An exciton moving across a magnetic field

An electron and a hole with mass ratio m_h/m_e = 1.5 have pseudomomentum K = 0.1 across a field B = 0.2, which puts their guiding centres K/B = 0.5 apart. In units with reduced mass and Coulomb coupling 1, their relative motion has H = ½(p + A)² + 0.0048(x − 0.5)² + 0.0048y² − 1/r, with A = (−0.02y, 0.02x, 0). Enclose E, the lowest level with odd parity under z → −z, in the 3D continuum.

Bounds, including intermediate ones, are rounded outwards (lower ones down, upper ones up). Gaps and percentages come from the printed numbers.

Expanded, H = H₀ − 1/r with H₀ = ½p² + 0.005ρ² − 0.0048x + 0.02L_z + 0.0012, where ρ² = x² + y². Its normal modes have Ω⁴ − 0.0208Ω² + 9.216e-5 = 0, or Ω = 0.08 and 0.12, and motion along z is free. So its spectrum in the sector starts at E₀ = 0.1.

By the diamagnetic inequality in the half-space z > 0, 0.445(p + A)² − 1/r ≥ −0.125/0.89. The rest of H is at least 0.0325, so E ≥ −0.1080. Giving 0.44p² to the attraction puts its level n = 2 at −0.125/0.88. Then H₀ − 0.44p² has Ω⁴ − 0.0032Ω² + 6.400e-7 = 0, or Ω = 0.01464 and 0.05464; and a classical minimum of −0.000528, so it's at least 0.0341. Together, E ≥ −0.1080. From above, the trial function r e^(−λr) with nℓ, m = 2p, 0 has ⟨H⟩ = 0.5λ² − 0.5λ + 0.0012 + 0.015/λ², and λ = 0.62 gives E ≤ −0.0775.

To prove E ≥ ε, show that H − ε has no negative eigenvalue. For a share t of the kinetic energy, write H − ε = [t(p² + λ²)/2 − 1/r] + W. The bracket is diagonal in the Sturmians, which are Coulomb functions with the common exponent λ and ⟨1/r⟩ = 1. Its entries are tλn − 1, with n = radial nodes + ℓ + 1, so only the first few are negative. If W ≥ 0, then W ≥ WP(PWP)⁻¹PW for any projector P (Aronszajn), and with P on a few Sturmians that leaves a finite matrix. For one function φ, with w = ⟨s, Wφ⟩ on each Sturmian s, the determinant changes sign, so that one negative eigenvalue is lifted, if ⟨φ, Wφ⟩ + Σw²/(tλn − 1) < 0. Sturmians left out of a table have w = 0.

Take t = 0.61, λ = 0.7 and ε = −0.0894. Then H₀ − 0.305p² has Ω⁴ − 0.0086Ω² + 1.225e-5 = 0, or Ω = 0.04245 and 0.08245; and a classical minimum of −8.366e-5, so it's at least 0.062366. That is at least ε + tλ²/2 = 0.06005, so W ≥ 0. For the single Sturmian φ with nℓ, m = 2p, 0, which L_z annihilates,
  Wφ = [0.546/r − 0.1544 + 0.005ρ² − 0.0048x]φ.
The table has each operator's element between s and φ at λ = 1. By scaling, w is their sum with the weights −0.1544/0.7 ≈ −0.2205714, 0.005/0.7³ ≈ 0.01457726 and −0.0048/0.7² ≈ −0.009795918, plus 0.546 for s = φ.
s (nℓ, m) | overlap | ρ² | x | w | tλn − 1 | w²/(tλn − 1)
2p, 0 | 2 | 6 | 0 | 0.19232 | −0.146 | −0.25334
3p, 0 | −1 | −9 | 0 | 0.089376 | 0.281 | 0.028427
3d, 1 | 0 | 0 | −3√2/2 | 0.020780 | 0.281 | 0.00154
3d, −1 | 0 | 0 | 3√2/2 | −0.020780 | 0.281 | 0.00154
4p, 0 | 0 | 9√10/5 | 0 | 0.082975 | 0.708 | 0.0097244
4d, 1 | 0 | 0 | √3/2 | −0.0084835 | 0.708 | 1.02e-4
4d, −1 | 0 | 0 | −√3/2 | 0.0084835 | 0.708 | 1.02e-4
4f, 0 | 0 | −12√10/5 | 0 | −0.11063 | 0.708 | 0.017287
5p, 0 | 0 | −3√5/5 | 0 | −0.019557 | 1.135 | 3.37e-4
5f, 0 | 0 | 6√5/5 | 0 | 0.039115 | 1.135 | 0.00135
The last column and ⟨φ, Wφ⟩ = 0.19232 add up to −6.1e-4 < 0. That lifts the bracket's only negative entry, so E ≥ −0.0894.

A mixture φ = Σ c·s does better, at t = 0.75, λ = 0.6 and ε = −0.087. Then H₀ − 0.375p² has Ω⁴ − 0.0058Ω² + 4.410e-6 = 0, or Ω = 0.03 and 0.07; and a classical minimum of −1.714e-4, so it's at least 0.049828. That covers ε + tλ²/2 = 0.048. With ⟨X⟩ for ⟨s, Xφ⟩ at λ = 0.6,
  w = ⟨s, Wφ⟩ = 0.15·n·c − 0.0918⟨1⟩ + 0.005⟨ρ²⟩ − 0.0048⟨x⟩, as L_z annihilates φ.
s (nℓ, m) | c | ⟨1⟩ | ⟨ρ²⟩ | ⟨x⟩ | w | tλn − 1 | w²/(tλn − 1)
2p, 0 | 8 | 25.00 | 180.6 | 0 | 1.008 | −0.1 | −10.16
3p, 0 | 1 | −8.3333 | −222.22 | 0 | 0.1039 | 0.35 | 0.031
3d, 1 | 0 | 0 | 0 | −38.30 | 0.1838 | 0.35 | 0.09652
3d, −1 | 0 | 0 | 0 | 38.30 | −0.1838 | 0.35 | 0.09652
4p, 0 | 0 | −2.635 | 79.06 | 0 | 0.6372 | 0.8 | 0.5075
4d, 1 | 0 | 0 | 0 | 7.217 | −0.03464 | 0.8 | 0.0015
4d, −1 | 0 | 0 | 0 | −7.217 | 0.03464 | 0.8 | 0.0015
4f, 0 | 0 | 0 | −193.25 | 0 | −0.9663 | 0.8 | 1.167
5p, 0 | 0 | 0 | 24.85 | 0 | 0.1243 | 1.25 | 0.012
5d, 1 | 0 | 0 | 0 | 4.501 | −0.02160 | 1.25 | 3.7e-4
5d, −1 | 0 | 0 | 0 | −4.501 | 0.02160 | 1.25 | 3.7e-4
5f, 0 | 0 | 0 | 12.423 | 0 | 0.06212 | 1.25 | 0.0031
6p, 0 | 0 | 0 | −16.434 | 0 | −0.08217 | 1.7 | 0.0040
6f, 0 | 0 | 0 | 26.35 | 0 | 0.1318 | 1.7 | 0.010
Here Σ cw = 8.168 and the last column sums to −8.229. Their total is negative, so E ≥ −0.087.

Now P takes all Sturmians with n ≤ N. The upper bound is Rayleigh–Ritz's in the same shells, with its own λ, and both are checked in interval arithmetic.
N | functions | λ | t | lower | upper | gap/binding | seconds, given λ
2 | 1 | 0.65 | 0.68 | −0.0887 | −0.0771 | 0.063 | 0.04
3 | 4 | 0.55 | 0.83 | −0.0861 | −0.0799 | 0.034 | 0.02
4 | 10 | 0.55 | 0.83 | −0.08543 | −0.0832 | 0.012 | 0.03
6 | 35 | 0.8 | 0.48 | −0.084510 | −0.084391 | 6.5e-4 | 0.04
8 | 84 | 0.8 | 0.48 | −0.0844543 | −0.0844473 | 3.8e-5 | 0.07
11 | 220 | 0.8 | 0.48 | −0.08445064 | −0.08445029 | 1.9e-6 | 0.3
15 | 560 | 1 | 0.33 | −0.0844504339 | −0.0844504291 | 2.6e-8 | 2
The binding energy obeys 0.1844504291 ≤ E₀ − E ≤ 0.1844504339, and relative gaps use its lower end. The earlier lower bounds fall short of the best upper one by 13% (diamagnetic inequality), 13% (shared kinetic energy), 2.7% (one-function projection) and 1.4% (mixture).

Perturbation theory from −1/8 adds 0.0612 at first order, and −0.04224 (ℓ = 1), −0.001797 (ℓ = 2) and −0.02496 (ℓ = 3) at second order. Its total, −0.1328, is below the best lower bound by 26% of the binding energy.

Keeping only the lowest angular momenta, at N = 8 and the same λ, with t searched afresh:
max ℓ | its weight in ψ at N = 15 (uncertified) | lower | upper
1 | 0.9780 | −0.0874 | −0.0799
2 | 0.0029 | −0.0867 | −0.0804
3 | 0.0182 | −0.08459 | −0.08417
4 | 1.5e-4 | −0.08456 | −0.08422
5 | 6.4e-4 | −0.084463 | −0.084430

The best Ritz function's moments (uncertified), with the first trial's in brackets, are ⟨1/r⟩ ≈ 0.294 (0.310), ⟨x²⟩ ≈ 3.17 (3.90), ⟨y²⟩ ≈ 3.12 (3.90), ⟨z²⟩ ≈ 13.9 (11.7), ⟨x⟩ ≈ 0.195 (0) and ⟨L_z⟩ ≈ −7.95e-4 (0).

Varying m_h/m_e, which leaves E₀ the same:
m_h/m_e | binding at least | at most
1.25 | 0.18443 | 0.18445
1.5 | 0.18445 | 0.18446
2 | 0.18448 | 0.18449
5 | 0.18467 | 0.18469

The sector's lowest level of H + gx is concave in g, and its slope is the mean ⟨x⟩. So the chords between lower bounds at ±g and E ≤ −0.0844504291 enclose that mean.
g | lower at g | lower at −g | mean ≥ | ≤
0.001 | −0.0842761404 | −0.0846656016 | 0.174 | 0.216
0.0001 | −0.0844311684 | −0.0844701081 | 0.1926 | 0.1968
0.00001 | −0.0844484890 | −0.0844523829 | 0.1940 | 0.1954
The exciton's velocity is dE/dK = 0.048·(0.5 − ⟨x⟩), so 0.014620 ≤ dE/dK ≤ 0.014688, against 0.024 without the field.